Stark shift of vinyl isocyanate at 30 kV/cm

Treat vinyl isocyanate (SMILES C=CN=C=O), with the dihedral C–C–N–C near 180°, as a rigid rotor with principal axes a, b and c, ignoring nuclear spin and any torsion or inversion (whose tunnelling can average away a component of a real dipole). Its calculated dipole (B3LYP/def2-SVPD) is 2.19 D along the a axis and 0.71 D along the b axis. With no angular momentum about the field, a state is a function of the field's direction n = (x, y, z) in the frame (a, b, c). In GHz, with its rounded rotational constants, a coupling of 0.5034 per D·kV/cm and L = −i n×∇ on the unit sphere,

H = 65.95 L_x² + 2.38 L_y² + 2.297 L_z² − 33.1x − 10.7y.

Bound its lowest eigenvalue E, and how well 30 kV/cm orients the dipole. All claims are about this model, not about experiment.

Bounds, including derived ones and any figure marked "at least", are rounded outwards (lower ones down, upper ones up), and the field term's minimum is rounded down. Gaps and percentages come from the printed bounds.

The field term alone gives E ≥ −34.7865. To use the kinetic energy, take Barta's bound E ≥ min Hψ/ψ with ψ = exp(k·n). The linear part of this local energy is (4.677k_x − 33.1)x + (68.247k_y − 10.7)y, when k_z = 0, and the rest is −65.95(n×k)_x² − 2.38(n×k)_y² − 2.297(n×k)_z². Cancelling the linear part, with k ≈ (7.08, 0.157, 0), proves E ≥ −120.9, worse than before. The better choice k = (2.3, 0.136, 0) has

Hψ/ψ ≈ −22.3429x − 1.4184y − 0.0425x² + 1.437xy − 12.1511y² − 13.81z².

Add 13.811(x² + y² + z² − 1), which is zero, and complete the squares:

13.77(x + 0.05218y − 0.8114)² + 1.622(y − 0.0778)² + 0.0009888z² − 22.8851.

Done in exact fractions, this gives E ≥ −22.886.

From above, k = (2.6, 0.14, 0) has |⟨n⟩| = coth 2|k| − 1/(2|k|) = 0.8080304, with |k| = 2.603767, and energy (0.8080304/2.603767)(2.3385·2.6² + 34.1235·0.14² − 33.1·2.6 − 10.7·0.14). Hence E ≤ −22.058.

For a convergent ladder, keep the spherical harmonics up to J, and within the rest replace the field term by its minimum, about −34.7865. That lowers H and leaves only shell J + 1 coupled; higher shells lie above 2.297(J + 2)(J + 3) − 34.7865. At J = 0 the coupled levels solve E = −33.1²/[3(−30.11 − E)] − 10.7²/[3(33.46 − E)], the rest of shell 1 lies at 33.54, and the bound is the least of all these.

J | lower | Ritz (upper) | gap/|E| | time
0 | −40 | 0 | 181% | 6 ms
1 | −33 | −17 | 72% | 5 ms
2 | −24.2 | −21.2 | 14% | 5 ms
3 | −22.18 | −22.01 | 0.77% | 6 ms
4 | −22.0949 | −22.0891 | 0.026% | 7 ms
5 | −22.09278 | −22.09265 | 0.00059% | 10 ms
6 | −22.092742 | −22.092739 | 1.4×10⁻⁵% | 10 ms

So the exponentials miss E by 3.6% from below and 0.16% from above, and the ladder passes them at J = 3 and J = 4. Second-order perturbation theory, −(33.1²/4.677 + 10.7²/68.247)/3 = −78.6, is too low by at least 56. Harmonic libration about the field, with quanta 12.64 and 24.17, gives half their sum less 34.7865, or −16.38, too high by at least 5.7. Taken alone, the dipole along a gives [−21.860, −21.859] and the dipole along b gives [−0.55967, −0.55966]; their sum is too low by at least 0.32.

E is concave in the field, and its slope against the relative field is −√(33.1² + 10.7²)⟨cos⟩, for the angle between dipole and field. At 29.7 and 30.3 kV/cm it is at least −21.82076 and −22.36507, against at most −22.09273 midway. So (−21.82076 + 22.09273)/0.01 ≤ √(33.1² + 10.7²)⟨cos⟩ ≤ (−22.09273 + 22.36507)/0.01, and for vinyl isocyanate ⟨cos⟩ lies in [0.7818, 0.7829]. The last Ritz state has ⟨n⟩ = (0.808, 0.044, 0), uncertified, for a dipole along (0.952, 0.308, 0). The next eigenvalue of this H, 4.677 above E without a field, lies in [−0.19592, −0.19573] by the last row's matrices, which is 21.8968 to 21.8971 above it.

Gaps and ratios use the printed bounds unless stated. Intermediate decimals and uncertified values are each rounded from full precision. The comparisons with E use the table's best bounds, which are tighter than the worked exponentials'.